The spin of five strongly repelling electrons on a seven-dot piece of the triangular lattice

The dots, with one orbital each, lie on a triangular grid:

 1       2
   3   4   5
     6   7

The 10 nearest-neighbour bonds are 3–4–5, 6–7, 1–3, 2–4, 2–5, 3–6, 4–6, 4–7 and 5–7. The Hamiltonian is H = −t Σ hᵢⱼ + U Σ nᵢ↑nᵢ↓, where hᵢⱼ = Σσ (c†ᵢσ cⱼσ + h.c.) hops along a bond. Here t = −1, so energies are in units of |t|.

This finite Hubbard model holds five electrons, and E(S) is its lowest energy with total spin S. Which spin does the ground state have at large U, and from which U on can that be proved?

Each U that suffices for the proof is rounded up, as are bounds marked ≤, and any U up to which a trial state wins is rounded down. Ratios and percentages come from the printed numbers.

The one-electron levels are −1.9235, −1.5388, −1.2058, −0.3017, 0.4512, 1.2657 and 3.2530. The fully polarized state fills the lowest five, for an energy of −4.5186 at any U. Let T be the hopping, P project on states with no doubly occupied dot, and Q = 1 − P. At U = ∞ only PTP is left.

S | multiplets in P | in Q | lowest of T | lowest of PTP
1/2 | 105 | 385 | −8.1304 | −4.3492
3/2 | 84 | 140 | −6.8933 | −4.5012
5/2 | 21 | 0 | −4.5186 | −4.5186

The sextet wins at U = ∞, and since that state feels no repulsion, its energy E* ≈ −4.5186 is an upper bound at every U. For another spin, let γ be the height of PTP above E*, and κ the depth of T below E*, so that Q(H − E*)Q ≥ U − κ. With B = QTP, the Schur complement shows that this spin lies above E* once U > κ + ‖B(PTP − E*)⁻¹B†‖, and more crudely once U > κ + ‖B‖²/γ. For S = 3/2 the crude value is about 2.3747 + 15.43/0.0174. Keeping all of QHQ gives the exact U at which the spin passes E*. Each value is rounded up and verified (0.2 s in all), and covers every larger U.

S | κ | γ | ‖B‖² | U that suffices: crude | with the resolvent | with all of QHQ
1/2 | 3.6118 | 0.1694 | 20.81 | 127 | 48.1 | 42.9
3/2 | 2.3747 | 0.0174 | 15.43 | 890 | 138 | 134

So the ground state is a sextet for every U ≥ 134. The crude test asks for 6.6 times that, and the resolvent for 1.03 times. Trial states show where full polarization fails. Moving the top electron to the lowest orbital with its spin reversed gains 2.3747, and costs U times the double occupancy Σ⟨nᵢ↑⟩⟨nᵢ↓⟩ = 0.5335×0.0735 + 0.5116×0.1079 + 0.5100×0.2721 + 0.6823×0.1938 + 0.6199×0.0367 + 0.5467×0.0853 + 0.5959×0.2307 ≈ 0.572. A Gutzwiller factor g on the doubly occupied amplitudes trades one for the other.

g | ⟨T⟩ − E* ≤ | double occupancy ≤ | beats E* for U <
1 | −2.3747 | 0.57228 | 4.14
0.7 | −2.2012 | 0.39599 | 5.55
0.5 | −1.7769 | 0.25065 | 7.08
0.3 | −0.9792 | 0.10748 | 9.11
0.2 | −0.4363 | 0.05080 | 8.58
0.1 | 0.1758 | 0.01321 | never

The best state with one reversed spin beats E* up to U = 133. The threshold for full polarization therefore lies between 133 and 134. The table's best Gutzwiller state gets to 7% of the latter. Uncertified values of E(S) − E*, for the spins that depend on U, are:

U | S = 1/2 | S = 3/2
5 | −1.124 | −0.785
10 | −0.547 | −0.369
20 | −0.198 | −0.133
50 | 0.025 | −0.032
100 | 0.100 | −0.006
200 | 0.137 | 0.006
500 | 0.157 | 0.013

Other electron numbers N < 7 go the same way. Near ties at U = ∞ are left undecided.

N | E* | other S | κ | γ | ‖B‖² | U with the resolvent | with all of QHQ
2 | −3.4623 (S = 1) | 0 | 0.3847 | 0.1006 | 14.06 | 12.6 | 8.71
3 | −4.6681 (S = 3/2) | 1/2 | 0.7177 | 0.1998 | 15.02 | 10.9 | 7.16
4 | −4.9698 (S = 2) | 0 | 1.9548 | 0.2588 | 20.15 | 19.2 | 14.6
4 | the same | 1 | 1.6218 | 0.0455 | 15.51 | 62.2 | 58.3
6 | −3.253 (S = 2 or 3, within 0.01) | – | – | – | – | – | –